Intermediate Hamiltonians for the Hulthén potential

In the continuum in three dimensions, H = −½∇² + V(r) in atomic units, with V(r) = −0.1/(e^(0.1r) − 1). Bound the lowest level E with ℓ = 1, by splitting off a solvable Coulomb Hamiltonian H₀ and projecting the rest on N functions. Errors, in brackets, are relative to the binding energy.

Bounds are rounded outwards (lower ones down, upper ones up), and the Sturmians' κ and Z in the safe direction. Errors come from the printed numbers.

Write H = H₀ + W with W > 0. By Cauchy–Schwarz, W ≥ Σ|i⟩(B⁻¹)ᵢⱼ⟨j| for any N functions, where Bᵢⱼ = ⟨i|1/W|j⟩. Bazley takes H₀'s lowest eigenstates, so the levels are bounded below by those of an N×N matrix, but capped at the first level of H₀ that is left out. Ritz's upper bound uses ⟨i|W|j⟩ in place of B⁻¹. Integrals and eigenvalues are enclosed in interval arithmetic, and errors are measured from the middle of a validated node count's interval. The tables give that matrix's lowest eigenvalue, the cap, and the resulting bounds.

For ℓ = 1, −0.079179440 < E < −0.079179439, and the next level is between −0.016054 and −0.016053. The base potential −1.05/r leaves W = 1.05/r − 0.1/(e^(0.1r) − 1). H₀'s levels begin −441/3200, −49/800 and −441/12800, and its first two reduced radial functions are r²e^(−21r/40) and (1 − 7r/40)r²e^(−7r/20). In the first, ⟨1/W⟩ ≈ 17.2233, whose inverse 0.0580609 replaces ⟨W⟩ ≈ 0.0591816. For N = 2, with normalized functions, B ≈ [[17.22329, −1.444343], [−1.444343, 22.21757]] and B⁻¹ ≈ [[0.0583792, 0.00379517], [0.00379517, 0.0452561]].
N | matrix's lowest | cap | lower | Ritz | lower, next level
1 | −0.079752 | −49/800 | −0.07976 (0.73%) | −0.07863 (0.69%) | −0.0613 (282%)
2 | −0.079660 | −441/12800 | −0.07966 (0.61%) | −0.07896 (0.28%) | −0.0345 (115%)
3 | −0.079624 | −0.02205 | −0.07963 (0.57%) | −0.07901 (0.21%) | −0.0221 (38%)
4 | −0.079607 | −49/3200 | −0.07961 (0.54%) | −0.07903 (0.19%) | −0.01621 (0.97%)
6 | −0.079593 | −441/51200 | −0.07960 (0.53%) | −0.07904 (0.18%) | −0.01621 (0.97%)

Bound Coulomb states are not complete, but the Sturmians Sₙ, which are r² e^(−κr) times Laguerre polynomials orthonormal in the weight 1/r, are. With a base −Z/r, they make H₀ + ½κ² diagonal, with entries κ(n + 2) − Z for n = 0, 1, …. Projecting W on Sₙ/r then proves E ≥ −½κ² if that diagonal plus B⁻¹ is positive, and no omitted entry is negative. Any Z ≥ 1 keeps W positive, and Z is taken about as large as the omitted entries allow. The Ritz column uses its own κ, at which −½κ² is its result. For N = 1, κ = 0.399 and Z = 1.19 give the entries −0.392 and 0.007, and B⁻¹ ≈ 0.3920027 lifts the first to 2.7×10⁻⁶. For N = 2, κ = 0.397967 and Z = 1.59 give the entries −0.794066, −0.396099 and 0.001868. Then B ≈ [[1.24444277, 0.142957218], [0.142957218, 1.15266895]], and the sum [[0.02112072, −0.1011017], [−0.1011017, 0.4839917]] has determinant 7.0×10⁻⁷.
N | κ | Z | lower | Sturmian Ritz | time
1 | 0.399 | 1.19 | −0.07961 (0.54%) | −0.0733 (7.4%) | 0.2 s
2 | 0.397967 | 1.59 | −0.0791889 (0.012%) | −0.07882 (0.45%) | 0.5 s
3 | 0.3979443 | 1.98 | −0.07917984 (0.00051%) | −0.079161 (0.023%) | 0.8 s
From below, two Sturmians beat the best result with six bound states.